Sobolev-type inequalities for an octic potential in five dimensions

(a) A particle in five dimensions has H = −∇² + V with V = 2r⁸ (ħ²/2m = 1). E₀ is its lowest energy. Bound E₀ from below by integrals over the classically allowed region.
(b) E₀ is its lowest energy with angular momentum ℓ = 1. The rest is as in (a).
(c) E₀ is its lowest energy with angular momentum ℓ = 2. The rest is as in (a).

Bounds are rounded outwards (lower ones down, upper ones up), and integrals are rounded up. Gaps and percentages come from the rounded numbers as printed.

(a) The ground state has no node, so work among radial states. Here ∇²ψ = ψ″ + 4ψ′/r, with weight r⁴.

On the line, a well −v binds with energy at most κ², where κ^(2p − 1) = Cₚ∫vᵖ, C₁ = 1/2, C₂ = 3/16 and C₃ = 5/36 (Keller's sharp form of Sobolev's inequality). In the variable ln r, H ≥ μ says that the well r²(μ − V) binds with κ ≤ 3/2. V increases, so for μ = V(R) it is enough that Cₚ∫r^(2p − 1)(μ − V)ᵖ dr over (0, R) is at most (3/2)^(2p − 1).

With r = Rs, μ − V = a(1 − s⁸), where a = 2R⁸. Let Iₚ = ∫r^(2p − 1)(μ − V)ᵖ over (0, R).

I₁ = R²(2a/5) = 4R¹⁰/5. At R = 1.14 that is at most 2.966, within the allowed 3, so E₀ ≥ 2·1.14⁸ > 5.70.

I₂ = R⁴(2a²/15) = 8R²⁰/15. At R = 1.19 that is at most 17.3, within the allowed 18, so E₀ ≥ 2·1.19⁸ > 8.04.

I₃ = R⁶(64a³/1155) = 512R³⁰/1155. At R = 1.17 that is at most 49.24, within the allowed 2187/40, so E₀ ≥ 2·1.17⁸ > 7.02.

Upper bound. The mean energy of any trial state is at least E₀. The state ψ = e^(−ar²/2) has ⟨rⁿ⁺²⟩/⟨rⁿ⟩ = (n + 5)/(2a), and kinetic energy 5a/2. So ⟨H⟩ = 5a/2 + 3465/(8a⁴), which has a minimum near a = 3.70, and a = 4 gives E₀ ≤ 10 + 3465/2048 = 23945/2048 < 11.70.

A more flexible state does better. Take ψ = (1 + 2r²)φ with φ = e^(−5r²/2), so that ψ′/φ = −10r³ − r. Averaging over the normalized φ², ⟨rⁿ⁺²⟩/⟨rⁿ⟩ = (n + 5)/10, so ⟨r²⟩ = 1/2, ⟨r⁴⟩ = 7/20, ⟨r⁶⟩ = 63/200, ⟨r⁸⟩ = 693/2000, ⟨r¹⁰⟩ = 9009/20000 and ⟨r¹²⟩ = 27027/40000. Then
  norm = ⟨4r⁴ + 4r² + 1⟩ = 7/5 + 2 + 1 = 22/5
  kinetic = ⟨100r⁶ + 20r⁴ + r²⟩ = 63/2 + 7 + 1/2 = 39
  potential = ⟨8r¹² + 8r¹⁰ + 2r⁸⟩ = 27027/5000 + 9009/2500 + 693/1000 = 4851/500
and E₀ ≤ (39 + 4851/500)/(22/5) = 24351/2200 < 11.07.

So 8.04 ≤ E₀ ≤ 11.07, a gap of 28% of the zero-point energy. Numerically (uncertified) E₀ ≈ 10.866. On the same scale the lower bounds 5.70, 8.04 and 7.02 miss it by 48%, 26% and 35%, and the upper bounds 11.70 and 11.07 by 7.7% and 1.9%.

(b) Writing ψ = rYf(r), with Y a spherical harmonic, makes f a radial function in 7 dimensions, with ∇²f = f″ + 6f′/r and weight r⁶.

In the variable ln r, H ≥ μ says that the well r²(μ − V) binds with κ ≤ 5/2. V increases, so for μ = V(R) it is enough that Cₚ∫r^(2p − 1)(μ − V)ᵖ dr over (0, R) is at most (5/2)^(2p − 1).

With r = Rs, μ − V = a(1 − s⁸), where a = 2R⁸.

I₁ = R²(2a/5) = 4R¹⁰/5. At R = 1.2 that is at most 4.954, within the allowed 5, so E₀ ≥ 2·1.2⁸ > 8.59.

I₂ = R⁴(2a²/15) = 8R²⁰/15. At R = 1.285 that is at most 80.37, within the allowed 250/3, so E₀ ≥ 2·1.285⁸ > 14.86.

I₃ = R⁶(64a³/1155) = 512R³⁰/1155. At R = 1.275 that is at most 648.7, within the allowed 5625/8, so E₀ ≥ 2·1.275⁸ > 13.96.

Upper bound. The state f = e^(−ar²/2) has ⟨rⁿ⁺²⟩/⟨rⁿ⟩ = (n + 7)/(2a), and kinetic energy 7a/2. So ⟨H⟩ = 7a/2 + 9009/(8a⁴), which has a minimum near a = 4.19, and a = 4 gives E₀ ≤ 14 + 9009/2048 = 37681/2048 < 18.40.

A more flexible state does better. Take f = (1 + 6r²)φ with φ = e^(−3r²), so that f′/φ = 6r − 36r³. Averaging over the normalized φ², ⟨rⁿ⁺²⟩/⟨rⁿ⟩ = (n + 7)/12, so ⟨r²⟩ = 7/12, ⟨r⁴⟩ = 7/16, ⟨r⁶⟩ = 77/192, ⟨r⁸⟩ = 1001/2304, ⟨r¹⁰⟩ = 5005/9216 and ⟨r¹²⟩ = 85085/110592. Then
  norm = ⟨36r⁴ + 12r² + 1⟩ = 63/4 + 7 + 1 = 95/4
  kinetic = ⟨1296r⁶ − 432r⁴ + 36r²⟩ = 2079/4 − 189 + 21 = 1407/4
  potential = ⟨72r¹² + 24r¹⁰ + 2r⁸⟩ = 85085/1536 + 5005/384 + 1001/1152 = 319319/4608
and E₀ ≤ (1407/4 + 319319/4608)/(95/4) < 17.73.

So 14.86 ≤ E₀ ≤ 17.73, a gap of 16% of the height above the bottom of the well. Numerically (uncertified) E₀ ≈ 17.421. On the same scale the lower bounds 8.59, 14.86 and 13.96 miss it by 51%, 15% and 20%, and the upper bounds 18.40 and 17.73 by 5.6% and 1.8%.

(c) Writing ψ = r²Yf(r), with Y a spherical harmonic, makes f a radial function in 9 dimensions, with ∇²f = f″ + 8f′/r and weight r⁸.

In the variable ln r, H ≥ μ says that the well r²(μ − V) binds with κ ≤ 7/2. V increases, so for μ = V(R) it is enough that Cₚ∫r^(2p − 1)(μ − V)ᵖ dr over (0, R) is at most (7/2)^(2p − 1).

With r = Rs, μ − V = a(1 − s⁸), where a = 2R⁸.

I₁ = R²(2a/5) = 4R¹⁰/5. At R = 1.24 that is at most 6.876, within the allowed 7, so E₀ ≥ 2·1.24⁸ > 11.1.

I₂ = R⁴(2a²/15) = 8R²⁰/15. At R = 1.353 that is at most 225.5, within the allowed 686/3, so E₀ ≥ 2·1.353⁸ > 22.4.

I₃ = R⁶(64a³/1155) = 512R³⁰/1155. At R = 1.35 that is at most 3604, within the allowed 151263/40, so E₀ ≥ 2·1.35⁸ > 22.0.

Upper bound. The state f = e^(−ar²/2) has ⟨rⁿ⁺²⟩/⟨rⁿ⟩ = (n + 9)/(2a), and kinetic energy 9a/2. So ⟨H⟩ = 9a/2 + 19305/(8a⁴), which has a minimum near a = 4.64, and a = 5 gives E₀ ≤ 45/2 + 3861/1000 = 26361/1000 < 26.4.

So 22.4 ≤ E₀ ≤ 26.4, a gap of 16% of the height above the bottom of the well. Numerically (uncertified) E₀ ≈ 25.01. On the same scale the lower bounds 11.1, 22.4 and 22.0 miss it by 56%, 10% and 12%, and the upper by 5.6%.